Onsager's bound for 65 ions in an anisotropic harmonic trap

65 classical point ions move in three dimensions: 50 of kind A (charge q = 1) and 15 of kind B (charge q = 8). A pair at distance r has the energy qq′/r, and the trap gives each particle q(x² + 9y² + 16z²)/2. Enclose the lowest energy E₀.

Bounds are rounded outwards (lower ones down, upper ones up), and the balanced spring constants down. Gaps come from the printed bounds.

Onsager's idea is to smear each charge over a ball of radius a. By Newton's theorem that can only lower the repulsions, and it adds the self-energy 3q²/(5a). The result is a charged fluid, whose energy is convex in its density, so it can't lie below the fluid's equilibrium.

The fluid. A uniform ellipsoid with charge Q = 170 cancels the trap if its semi-axes have the product 3Q/26 = 255/13 and its depolarizing factors are 1/26, 9/26 and 8/13. The semi-axes X, Y, Z = 9.315, 1.91859, 1.09758 balance spring constants of 0.99999, 8.99992, 15.99981, just below the true ones, which keeps the bound valid. Its energy is 0.9Q² R_F(X², Y², Z²) = 26010 × 0.2728863 ≈ 7097.77, with Carlson's elliptic integral.

Smearing also raises a particle's trap energy by (13/5)qa². The two costs are least at a³ = (3/26)q, when the ball has the fluid's density, and then total 0.9q²/a. The table uses the unrounded a.
kind | a | cost each | cost in all
A | 0.4868 | 1.84867 | 92.43
B | 0.9737 | 59.15751 | 887.36
Subtracting 979.79 gives E₀ ≥ 6117.9.

The best of 300 numerical descents gives 6117.9 ≤ E₀ ≤ 6129.3. Smearing adds 25.12 to each of its second moments Σqx², which the table compares with the fluid's.
axis | fluid's edge | farthest particle | fluid's moment | crystal's | smeared crystal's
x | 9.32 | 8.72 | 2950 | 2914 | 2939
y | 1.92 | 1.58 | 125.2 | 99.40 | 124.5
z | 1.10 | 0.80 | 40.96 | 17.35 | 42.47

Overlapping balls account for 9.8% of the gap (uncertified, from unrounded values): 49 AA pairs within 0.97, the closest at 0.73 (1.1%); 103 AB pairs within 1.46, the closest at 1.20 (4.1%) and 17 BB pairs within 1.95, the closest at 1.54 (4.6%). The rest is the smeared crystal's energy above the fluid's. Relative to the correlation energy, 968.5, by which the crystal undercuts the 7097.77 of the fluid, the gap is 1.2%. Other shapes, each at its best size, do no better:
smearing | lower bound | gap
hollow spheres | 6069.0 | 6.2%
Gaussian clouds | 6084.7 | 4.6%
balls of one radius, 0.882 | 6066.8 | 6.5%

By the virial theorem the trap holds a third of E₀, so in any ground state its energy is between 2039.3 and 2043.1.